A moment hierarchy for spins 5/2 on a truncated triangular prism

All 18 sites have spin s = 5/2. H = Σ J Sᵢ·Sⱼ over 27 bonds:
J = 1 on the path 1–2–…–18, 1–14, 1–15, 2–4, 3–9, 5–7, 6–18, 8–10, 11–13, 12–17, 16–18
It has 1.0×10¹⁴ states and 12 site symmetries. Enclose its ground-state energy E₀.

Bounds are rounded outwards (lower ones down, upper ones up). Gaps and percentages come from the printed bounds.

Luttinger–Tisza. The matrix J has det(x − J) = x³(x + 2)⁴(x − 3)(x² − x − 4)(x² − x − 3)²(x² − x − 1)². Its lowest eigenvalue is −2 (4-fold), so J + μ ⪰ 0 for μ = 2. Then H + ½Σ μSᵢ² is a sum of squares, and E₀ ≥ −½Σ μ s(s+1) = −½(18×2×8.75) ≥ −157.50. With s² instead, unentangled states have ⟨H⟩ ≥ −112.50.

Or split H into solvable pieces and their symmetry images, and add up the minima. S(A) sums the spins on the sites A:
  0.5 S(1,14,15)² ≥ 0.5×(1/2)×(3/2) = 0.375; likewise S(2,3,4)², S(5,6,7)², S(8,9,10)², S(11,12,13)² and S(16,17,18)²
  S₁·S₂ ≥ −(5/2)×(5/2 + 1) = −8.75; likewise S₆·S₁₈ and S₁₀·S₁₁
  S₃·S₉ ≥ −(5/2)×(5/2 + 1) = −8.75; likewise S₄·S₅, S₇·S₈, S₁₂·S₁₇, S₁₃·S₁₄ and S₁₅·S₁₆
Subtract the squares' s(s+1) terms, 9×8.75 = 78.75. So E₀ ≥ 6×0.375 − 3×8.75 − 6×8.75 − 78.75 = −155.25. Luttinger–Tisza's optimum would make 0.5 S(1,14,15)² ≈ 0.00, below its minimum.

Matrix-product states of spin 0 keeping 10, 30, 100 and 300 multiplets (59 s) certify E₀ ≤ −120.97, −127.89, −130.24 and −130.72. From below, minimize ⟨H⟩ over moments that obey ⟨O†O⟩ ≥ 0 for O in a growing span of operators, and two commutator conditions that any ground state meets. Quadratics are Sᵢ·Sⱼ, Sᵢ×Sⱼ and the symmetric traceless tensors SᵢᵃSⱼᵇ (also with i = j). Gaps are relative to the best trial energy, −130.72:
  the identity and the 18 spins, which is Luttinger–Tisza with the best μ (18 moments, <0.1 s): E₀ ≥ −157.50, gap 20%
  + quadratics on the 27 bonds (177 moments, <0.1 s): E₀ ≥ −135.45, gap 3.6%
  + quadratics on 63 pairs within distance 2 (532 moments, 0.4 s): E₀ ≥ −134.57, gap 2.9%
  + quadratics on all 153 pairs (1068 moments, 3 s): E₀ ≥ −134.39, gap 2.8%
  + ⟨[H, Sᵢ·Sⱼ×Sₖ]⟩ = 0 (1068 moments, 3 s): E₀ ≥ −134.36, gap 2.8%
  + ⟨[O†, [H, O]]⟩ ≥ 0 (1068 moments, 11 s): E₀ ≥ −133.79, gap 2.3%
  + Sᵢ(Sⱼ·Sₖ) and Sᵢ·Sⱼ×Sₖ on connected sites (2565 moments, 22 s): E₀ ≥ −132.32, gap 1.2%
So −7.352 ≤ E₀/18 ≤ −7.262. Entanglement gains at least −112.5 + 130.72 = 18.22, and the enclosure's width, 1.6, is 8.8% of that.

The quadratics gain 23.11 in reaching −134.39. That bound falls to −135.66 (5% of the gain lost) without Sᵢ·Sⱼ, falls to −153.23 (82% of the gain lost) without Sᵢ×Sⱼ and barely changes without the tensors.

Uncertified mean ⟨Sᵢ·Sⱼ⟩ in the last relaxation (trial state in brackets), for 87 of the 153 pairs:
  distance 1: −7.38 (−7.31) on 3 pairs like 1–2, −3.63 (−3.53) on 12 pairs like 1–14, −3.70 (−3.77) on 6 pairs like 3–4, −7.41 (−7.31) on 6 pairs like 3–9
  distance 2: 2.94 (2.79) on 12 pairs like 1–3, 2.94 (2.70) on 12 pairs like 1–13, 3.03 (3.10) on 12 pairs like 3–5
  distance 3: −2.83 (−2.56) on 12 pairs like 1–5
  distance 4: 2.65 (2.36) on 6 pairs like 1–6
  distance 5: −0.94 (−0.23) on 6 pairs like 3–17
The pieces' gap of 19% arises as the trial state's unrounded correlations give 0.5 S(1,14,15)² ≈ 2.3 against 0.375, S₁·S₂ ≈ −7.3 against −8.75 and S₃·S₉ ≈ −7.3 against −8.75.

With ⟨H⟩ at most the trial energy, quadratics and commutators certify that in any ground state ⟨Sᵢ·Sⱼ⟩, averaged over the 12 pairs like 1–14, is in [−4.92, −2.41], out of [−8.75, 6.25]. Likewise S(S+1) ≤ 22, so the total spin is at most 4.